Lower bounds from smaller clusters, for charges (−1, −1, −1, +3) of masses (10, 10, 10, 1)

Four point charges move in continuous three-dimensional space, with H = Σ pᵢ²/2mᵢ + Σᵢ<ⱼ qᵢqⱼ/rᵢⱼ and ħ = 1. Particles 1 to 4 have charges −1, −1, −1, +3 and masses 10, 10, 10, 1. E is the bottom of the spectrum, at zero total momentum. No exclusion principle is imposed, as if identical particles were bosons or all had different internal states. Labels such as 14 name groups of particles. Bound E by splitting H.

Bounds are rounded outwards (lower ones down, upper ones up). Gaps, and percentages of them, come from the printed numbers.

If H is split into pieces, E is at least the sum of their ground energies. An attraction −g/r with kinetic energy νk²/2, where the momentum k is conjugate to the separation, has the ground energy −g²/(2ν). An isolated pair has ν = 1/mᵢ + 1/mⱼ:
attracting pairs | g | ν | energy alone
14, 24, 34 | 3 | 1.1 | −45/11

Drop the repulsions (12, 13, 23) and divide each particle's kinetic energy equally among its attractions. Rounded down, the pairs get ν₁₄ = ν₂₄ = ν₃₄ = 13/30, so E ≥ −½[3 × 9/(13/30)] ≥ −31.154. Tuning the shares was found to gain under 1%.

At zero total momentum p₁ can be eliminated, and any combination Σcₙpₙ with cⱼ − cᵢ = 1 (and c₁ = 0) is conjugate to the separation of i and j. A semidefinite program picks
k₁₄ = 0.396p₂ + 0.396p₃ + p₄, ν₁₄ = 0.635
k₂₄ = −0.396p₂ + 0.604p₄, ν₂₄ = 0.635
k₃₄ = −0.396p₃ + 0.604p₄, ν₃₄ = 0.635
To three decimals, Σνk² is 0.199p₂² + 0.199p₃² + 1.098p₄² + 0.199p₂·p₃ + 0.199p₂·p₄ + 0.199p₃·p₄, and twice the kinetic energy is 0.2p₂² + 0.2p₃² + 1.1p₄² + 0.2p₂·p₃ + 0.2p₂·p₄ + 0.2p₃·p₄. Unrounded, the latter minus the former is positive semidefinite. So E ≥ −½[3 × 9/0.635] ≥ −21.260.

A triple can also keep part of a repulsion. Each takes a positive part of the kinetic form, which fixes its three ν (rounded here, with their shares of the isolated values; the rest of each is spent in triples that lack that pair). Its energy is at least inf (hφ)/φ for its Hamiltonian h and any φ > 0 (Barta). Here log φ is a polynomial of 255 terms in compactified distances, and Bernstein expansions verify the infimum. With optimized shares:
124 (and likewise 134, 234): potential −1.5/r₁₄ − 1.5/r₂₄ + 1/r₁₂, with ν₁₄ = 0.4624 (42%), ν₂₄ = 0.4624 (42%), ν₁₂ = 0.0483 (24%). Its pair 14 alone would have −2.433, and the triple is above −3.5764.
So E ≥ −3 × 3.5764 ≥ −10.730.

From above, 200 correlated Gaussians give E ≤ −9.949, in ball arithmetic. Relative to that energy:
pieces | E ≥ | gap | seconds
pairs, equal shares | −31.154 | 213% | –
pairs, mixed momenta | −21.260 | 114% | 0.02
triples | −10.730 | 7.9% | 16
Thus −10.730 ≤ E ≤ −9.949, from the row for triples. Triples close 93% of the gap that pairs leave.

The rest is uncertified. The triples' own trial energies add up to −10.706, so up to about 3.1% of their gap comes from bounding them, and the rest from the splitting. With the repulsions dropped, the best triples would give about −20.4. In the Gaussian state the repulsion is 6.72 (12, 13, 23), or 59% of the pairs' gap of 11.311.

The relaxations' optimal ⟨1/r⟩, beside the Gaussian state's:
pairs | coupling | pairs' optimum | triples' optimum | Gaussians
12, 13, 23 | +1 | dropped | 2.0 | 2.24
14, 24, 34 | −3 | 4.72 | 3.1 | 2.96